A lower bound worked in full for thionyl chloride (SOCl₂), (4e, 4o)

The model geometry is Cs, with these bond lengths in Å: each S–Cl 2.12; S–O 1.45. Angles: Cl1–S–Cl2 97°, Cl1–S–O 108°. H is the Coulomb Hamiltonian of 4 electrons in the 4 natural orbitals of a ¹A′ CASSCF/cc-pVDZ solution, with 27 inner orbitals (17 a′, 10 a″) kept full.

Orbitals (Cs labels; main atomic weights):
1 (a′): mixed; O 2p 74%, S 3p 14%
2 (a″): π(S–O); O 2p 82%, S 3p 9%
3 (a″): mixed; S 3p 38%, O 2p 15%, non-valence 30%
4 (a′): σ*(S–O); S 3p 26%, O 2p 21%, S 3s 13%, non-valence 24%

With E_pq = Σ_σ a†_pσ a_qσ, and leaving out the constant energy of the nuclei and inner orbitals, H = Σ h_pq E_pq + ½ Σ (pq|rs)(E_pq E_rs − δ_qr E_ps). The integrals below, rounded to whole millihartrees (mEh), define this finite model, whose lower bounds say nothing about the continuum. Those not related to them by permutation symmetry are zero.
h₁₁ = −2474, h₂₂ = −2305, h₃₃ = −1497, h₄₄ = −1600, h₁₄ = −451, h₂₃ = 493
(11|11) = 654, (22|22) = 625, (33|33) = 514, (44|44) = 624, (11|22) = 575, (11|33) = 512, (11|44) = 613, (22|33) = 539, (22|44) = 542, (33|44) = 509
(12|12) = 32, (13|13) = 20, (14|14) = 175, (23|23) = 164, (24|24) = 22, (34|34) = 33
(11|14) = 148, (11|23) = −150, (12|13) = −4, (12|24) = 10, (12|34) = −26, (13|24) = −17, (13|34) = −3, (14|22) = 155, (14|23) = −134, (14|33) = 107, (14|44) = 123, (22|23) = −188, (23|33) = −132, (23|44) = −135, (24|34) = −5

Enclose its lowest singlet energy E by a trial state and a certificate short enough to check.

Energy bounds are rounded outwards (lower ones down, upper ones up), and floors on eigenvalues and the certificate's constant are rounded down. Gaps come from the printed energies.

The determinant Φ with occupations |2200⟩ has E₀ = 2h₁₁ + 2h₂₂ + (11|11) + (22|22) + 4(11|22) − 2(12|12) = −6043. These orthogonal functions have its spin:
E₃₂E₄₁Φ, with squared norm 4 and coupling to Φ −2(13|24) + 4(14|23) = −502
E₃₂²Φ/2, with coupling to Φ (23|23) = 164, lies −2h₂₂ + 2h₃₃ − (22|22) + (33|33) − 4(11|22) + 4(11|33) + 2(12|12) − 2(13|13) = 1277 above it
E₄₁²Φ/2, with coupling to Φ (14|14) = 175
E₃₁²E₄₂²Φ/4, with coupling to Φ 0
On Φ and these, H − E₀ has the lower triangle [0; −502, 6970; 164, −484, 1277; 175, −484, 0, 1606; 0, −502, 175, 164, 2957]. The coefficients 1, 0.06, −0.1, −0.09, 0.02 give E ≤ −6043 − 63.9466/1.0329 ≤ −6104.90. Full CI, which is numerically exact, gives E ≤ −6106.849, so the correlation energy E₀ − E is 63.849 mEh.

On 4 electrons, H is a sum over pairs of K = (h + h′)/3 + v, where h and h′ act on the pair's two electrons and v is their repulsion. A singlet has on average 3 singlet and 3 triplet pairs. Each costs at least K's lowest eigenvalue for its spin (the D condition). The normalized pair 11 has 2×(−2474)/3 + 654 = −995.3, and 12 has (−2474 − 2305)/3 + 575 ± 32. Here are K's blocks, as rounded lower triangles, each with a floor on its eigenvalues that was proved by exact elimination.
Singlet 11, 14, 22, 23, 33, 44: [−995.3; −3.3, −570.0; 32.0, 14.1, −911.7; −5.7, −43.0, −33.5, −564.3; 20.0, −4.2, 164.0, 45.7, −484.0; 175.0, −38.7, 22.0, −7.1, 33.0, −442.7] ≥ −1051.6
Singlet 12, 13, 24, 34: [−986.0; 10.3, −791.7; 14.7, −160.0, −737.7; −151.0, −46.3, 24.3, −490.3] ≥ −1030.4
Triplet 12, 13, 24, 34: [−1050.0; 18.3, −831.7; 5.3, 108.0, −781.7; 117.0, 40.3, 34.3, −556.3] ≥ −1076.9
Triplet 14, 23: [−920.0; −9.0, −892.3] ≥ −922.7
So E ≥ −3×1051.6 − 3×1076.9 = −6385.5, a gap of 436% of the correlation energy.

Holes give the Q condition. The full shell has the Fock elements F₁₁ = −2474 + 654 + 2×575 − 32 + 2×512 − 20 + 2×613 − 175 = 1353, F₂₂ = −2305 + 625 + 2×575 − 32 + 2×539 − 164 + 2×542 − 22 = 1414, F₃₃ = −1497 + 514 + 2×512 − 20 + 2×539 − 164 + 2×509 − 33 = 1920, F₄₄ = −1600 + 624 + 2×613 − 175 + 2×542 − 22 + 2×509 − 33 = 2122, F₁₄ = 337 and F₂₃ = −388, and the energy tr(h + F) = −1067. Its 4 holes have −F for h and the same repulsion, and form 3 singlet and 3 triplet pairs.
Singlet 11, 14, 22, 23, 33, 44: [−248.0; 50.4, −370.3; 32.0, 14.1, −317.7; −5.7, −43.0, −83.0, −408.3; 20.0, −4.2, 164.0, −3.8, −766.0; 175.0, 15.1, 22.0, −7.1, 33.0, −790.7] ≥ −855.9
Singlet 12, 13, 24, 34: [−315.3; −24.7, −559.0; 52.7, −160.0, −614.7; −151.0, −8.3, −10.7, −805.3] ≥ −849.0
Triplet 12, 13, 24, 34: [−379.3; −16.7, −599.0; −32.7, 108.0, −658.7; 117.0, 2.3, −0.7, −871.3] ≥ −898.0
Triplet 14, 23: [−720.3; −9.0, −736.3] ≥ −740.4
So E ≥ −1067 − 3×855.9 − 3×898.0 = −6328.7, a gap of 347%.

Subtracting squares first does better. Let γ_pq = ⟨E_pq⟩ and Γ_pq,rs = Σ_στ ⟨a†_pσ a†_qτ a_sτ a_rσ⟩ = Γ_qp,sr = Γ_rs,pq in a real state, so that ⟨H⟩ = Σ h_pq γ_pq + ½ Σ (pr|qs) Γ_pq,rs. ‖B‖² is ⟨B†B⟩ summed over any spin components, P†_pq = a†_p↑a†_q↓ + a†_q↑a†_p↓ (one term if p = q), and σ_pq = a†_p σ a_q with Pauli's matrices.
s₁ = ‖E₂₃ − 0.51E₁₄ − 0.18E₄₁ + 0.17E₃₂‖² = 0.0324γ₁₁ + 0.0289γ₂₂ + γ₃₃ + 0.2601γ₄₄ + 0.2925Γ₁₄,₄₁ + 1.0289Γ₂₃,₃₂ + 0.1836Γ₁₁,₄₄ − 0.5334Γ₁₂,₄₃ − 1.0812Γ₁₃,₄₂ + 0.34Γ₂₂,₃₃
s₂ = ‖P†₁₃ − 0.97P†₁₂‖² = 3.8818 − 1.9409γ₁₁ − 0.9409γ₂₂ − γ₃₃ + 1.94γ₂₃ + 0.9409Γ₁₂,₁₂ + 0.9409Γ₁₂,₂₁ + Γ₁₃,₁₃ + Γ₁₃,₃₁ − 1.94Γ₁₂,₁₃ − 1.94Γ₁₂,₃₁
s₃ = ‖P†₂₂ − 0.33P†₂₃ + 0.11P†₃₃ + 0.08P†₁₄‖² = 1.2427 − 0.0064γ₁₁ − 1.1089γ₂₂ − 0.121γ₃₃ − 0.0064γ₄₄ + 0.7326γ₂₃ + 0.0064Γ₁₄,₁₄ + 0.0064Γ₁₄,₄₁ + 0.5Γ₂₂,₂₂ + 0.1089Γ₂₃,₂₃ + 0.1089Γ₂₃,₃₂ + 0.00605Γ₃₃,₃₃ + 0.16Γ₁₄,₂₂ − 0.0528Γ₁₄,₂₃ − 0.0528Γ₁₄,₃₂ + 0.0176Γ₁₄,₃₃ − 0.66Γ₂₂,₂₃ + 0.11Γ₂₂,₃₃ − 0.0726Γ₂₃,₃₃
s₄ = ‖E₁₄ − 0.13E₃₂ − 0.13E₃₃ + 0.09E₄₁‖² = 0.0081γ₁₁ + 0.0169γ₂₂ + 0.0169γ₃₃ + γ₄₄ + 0.0338γ₂₃ + 1.0081Γ₁₄,₄₁ + 0.0169Γ₂₃,₃₂ + 0.0169Γ₃₃,₃₃ + 0.18Γ₁₁,₄₄ − 0.26Γ₁₂,₄₃ − 0.0234Γ₁₃,₄₂ − 0.2834Γ₁₃,₄₃ + 0.0338Γ₂₃,₃₃
s₅ = ‖P†₂₂ + 0.97P†₁₁ + 0.12P†₃₃ + 0.12P†₄₄‖² = 1.9697 − 0.9409γ₁₁ − γ₂₂ − 0.0144γ₃₃ − 0.0144γ₄₄ + 0.47045Γ₁₁,₁₁ + 0.5Γ₂₂,₂₂ + 0.0072Γ₃₃,₃₃ + 0.0072Γ₄₄,₄₄ + 0.97Γ₁₁,₂₂ + 0.1164Γ₁₁,₃₃ + 0.1164Γ₁₁,₄₄ + 0.12Γ₂₂,₃₃ + 0.12Γ₂₂,₄₄ + 0.0144Γ₃₃,₄₄
s₆ = ‖E₁₂ − 0.87E₄₃ + 0.44E₃₄ − 0.32E₂₁‖² = 0.1024γ₁₁ + γ₂₂ + 0.7569γ₃₃ + 0.1936γ₄₄ + 1.1024Γ₁₂,₂₁ + 0.9505Γ₃₄,₄₃ − 0.64Γ₁₁,₂₂ − 2.0216Γ₁₃,₂₄ + 1.4368Γ₁₄,₂₃ − 0.7656Γ₃₃,₄₄
s₇ = ‖σ₁₄ − 0.44σ₂₃ − 0.11σ₄₁ + 0.07σ₃₂‖² = 0.0363γ₁₁ + 0.0147γ₂₂ + 0.5808γ₃₃ + 3γ₄₄ − 2.0242Γ₁₄,₁₄ − 1.0121Γ₁₄,₄₁ − 0.397Γ₂₃,₂₃ − 0.1985Γ₂₃,₃₂ + 0.66Γ₁₁,₄₄ − 0.4736Γ₁₂,₃₄ − 0.2368Γ₁₂,₄₃ + 1.7908Γ₁₃,₂₄ + 0.8954Γ₁₃,₄₂ + 0.1848Γ₂₂,₃₃
s₈ = ‖E₂₄ − 0.96E₁₃‖² = 0.9216γ₃₃ + γ₄₄ + 0.9216Γ₁₃,₃₁ + Γ₂₄,₄₂ − 1.92Γ₁₄,₃₂
s₉ = ‖P†₁₂ + 0.79P†₂₄‖² = 3.2482 − γ₁₁ − 1.6241γ₂₂ − 0.6241γ₄₄ − 1.58γ₁₄ + Γ₁₂,₁₂ + Γ₁₂,₂₁ + 0.6241Γ₂₄,₂₄ + 0.6241Γ₂₄,₄₂ + 1.58Γ₁₂,₂₄ + 1.58Γ₁₂,₄₂
s₁₀ = ‖E₁₃ + 0.96E₂₄‖² = γ₃₃ + 0.9216γ₄₄ + Γ₁₃,₃₁ + 0.9216Γ₂₄,₄₂ + 1.92Γ₁₄,₃₂

In ⟨H⟩ − 304s₁ − 4.6s₂ − 134s₃ − 317s₄ − 83s₅ − 78s₆ − 63s₇ − 79.6s₈ − 11.1s₉ − 8s₁₀, these coefficients change:
constant: −3.8818×4.6 − 1.2427×134 − 1.9697×83 − 3.2482×11.1 ≥ −383.92
γ₁₁: −2474 − 0.0324×304 + 1.9409×4.6 + 0.0064×134 − 0.0081×317 + 0.9409×83 − 0.1024×78 − 0.0363×63 + 11.1 ≈ −2397.71
γ₂₂: −2305 − 0.0289×304 + 0.9409×4.6 + 1.1089×134 − 0.0169×317 + 83 − 78 − 0.0147×63 + 1.6241×11.1 ≈ −2144.12
γ₃₃: −1497 − 304 + 4.6 + 0.121×134 − 0.0169×317 + 0.0144×83 − 0.7569×78 − 0.5808×63 − 0.9216×79.6 − 8 ≈ −1961.34
γ₄₄: −1600 − 0.2601×304 + 0.0064×134 − 317 + 0.0144×83 − 0.1936×78 − 3×63 − 79.6 + 0.6241×11.1 − 0.9216×8 ≈ −2278.16
γ₁₄: −902 + 1.58×11.1 ≈ −884.46
γ₂₃: 986 − 1.94×4.6 − 0.7326×134 − 0.0338×317 ≈ 868.19
Γ₁₁,₁₁: 327 − 0.47045×83 ≈ 287.95
Γ₁₂,₁₂: 575 − 0.9409×4.6 − 11.1 ≈ 559.57
Γ₁₂,₂₁: 32 − 0.9409×4.6 − 1.1024×78 − 11.1 ≈ −69.42
Γ₁₃,₁₃: 512 − 4.6 = 507.4
Γ₁₃,₃₁: 20 − 4.6 − 0.9216×79.6 − 8 ≈ −65.96
Γ₁₄,₁₄: 613 − 0.0064×134 + 2.0242×63 ≈ 739.67
Γ₁₄,₄₁: 175 − 0.2925×304 − 0.0064×134 − 1.0081×317 + 1.0121×63 ≈ −170.58
Γ₂₂,₂₂: 312.5 − 0.5×134 − 0.5×83 = 204
Γ₂₃,₂₃: 539 − 0.1089×134 + 0.397×63 ≈ 549.42
Γ₂₃,₃₂: 164 − 1.0289×304 − 0.1089×134 − 0.0169×317 + 0.1985×63 = −156.23
Γ₂₄,₂₄: 542 − 0.6241×11.1 ≈ 535.07
Γ₂₄,₄₂: 22 − 79.6 − 0.6241×11.1 − 0.9216×8 ≈ −71.9
Γ₃₃,₃₃: 257 − 0.00605×134 − 0.0169×317 − 0.0072×83 ≈ 250.23
Γ₃₄,₄₃: 33 − 0.9505×78 ≈ −41.14
Γ₄₄,₄₄: 312 − 0.0072×83 ≈ 311.4
Γ₁₁,₂₂: 32 − 0.97×83 + 0.64×78 = 1.41
Γ₁₁,₃₃: 20 − 0.1164×83 ≈ 10.34
Γ₁₁,₄₄: 175 − 0.1836×304 − 0.18×317 − 0.1164×83 − 0.66×63 ≈ 10.88
Γ₁₂,₁₃: −300 + 1.94×4.6 ≈ −291.08
Γ₁₂,₂₄: 20 − 1.58×11.1 ≈ 2.46
Γ₁₂,₃₁: −8 + 1.94×4.6 ≈ 0.92
Γ₁₂,₃₄: −34 + 0.4736×63 ≈ −4.16
Γ₁₂,₄₂: 310 − 1.58×11.1 ≈ 292.46
Γ₁₂,₄₃: −268 + 0.5334×304 + 0.26×317 + 0.2368×63 ≈ −8.51
Γ₁₃,₂₄: −52 + 2.0216×78 − 1.7908×63 ≈ −7.14
Γ₁₃,₄₂: −268 + 1.0812×304 + 0.0234×317 − 0.8954×63 ≈ 11.69
Γ₁₃,₄₃: 214 + 0.2834×317 ≈ 303.84
Γ₁₄,₂₂: 20 − 0.16×134 = −1.44
Γ₁₄,₂₃: −52 + 0.0528×134 − 1.4368×78 ≈ −157
Γ₁₄,₃₂: −34 + 0.0528×134 + 1.92×79.6 − 1.92×8 ≈ 110.55
Γ₁₄,₃₃: −6 − 0.0176×134 ≈ −8.36
Γ₂₂,₂₃: −376 + 0.66×134 = −287.56
Γ₂₂,₃₃: 164 − 0.34×304 − 0.11×134 − 0.12×83 − 0.1848×63 ≈ 24.3
Γ₂₂,₄₄: 22 − 0.12×83 = 12.04
Γ₂₃,₃₃: −264 + 0.0726×134 − 0.0338×317 ≈ −264.99
Γ₃₃,₄₄: 33 − 0.0144×83 + 0.7656×78 ≈ 91.52
Sharing each, unrounded, among its equal moments gives new integrals, and a new K.
Singlet 11, 14, 22, 23, 33, 44: [−1022.57; 0.83, −989.54; 1.41, −1.02, −1021.41; −5.66, −23.22, 1.30, −975.30; 10.34, −5.91, 24.30, 17.26, −807.09; 10.88, −34.52, 12.04, −7.07, 91.52, −895.97] ≥ −1024.27
Singlet 12, 13, 24, 34: [−1023.79; −0.38, −1011.58; 0.05, 2.28, −1010.92; −6.34, 1.51, 4.70, −945.31] ≥ −1024.33
Triplet 12, 13, 24, 34: [−884.96; −1.30, −879.66; 2.41, −9.41, −867.12; 2.17, −7.51, 14.70, −863.03] ≥ −885.29
Triplet 14, 23: [−648.37; −133.77, −662.84] ≥ −789.58
So E ≥ −383.92 − 3×1024.33 − 3×885.29 = −6112.78, a gap of 9.3%, and with the short trial state −6112.78 ≤ E ≤ −6104.90.

What each square buys, with the weights optimized afresh each time:
square | E ≥ with those up to it | E ≥ with all but it
s₁ | −6290.4 | −6247.7
s₂ | −6259.3 | −6119.8
s₃ | −6230.8 | −6184.5
s₄ | −6214.6 | −6163.1
s₅ | −6192.7 | −6197.1
s₆ | −6146.5 | −6180.3
s₇ | −6131.8 | −6133.7
s₈ | −6121.9 | −6126.6
s₉ | −6112.6 | −6121.9
s₁₀ | −6112.5 | −6112.6

A semidefinite program over all squares of aa, a†a† and a†a (DQG) certifies −6108.104 (a gap of 2.0%, in 0.07 s). Adding T1 and T2′, the sums of two squares of cubic operators whose three-electron terms cancel, gives −6107.117 (a gap of 0.42%, in 0.2 s).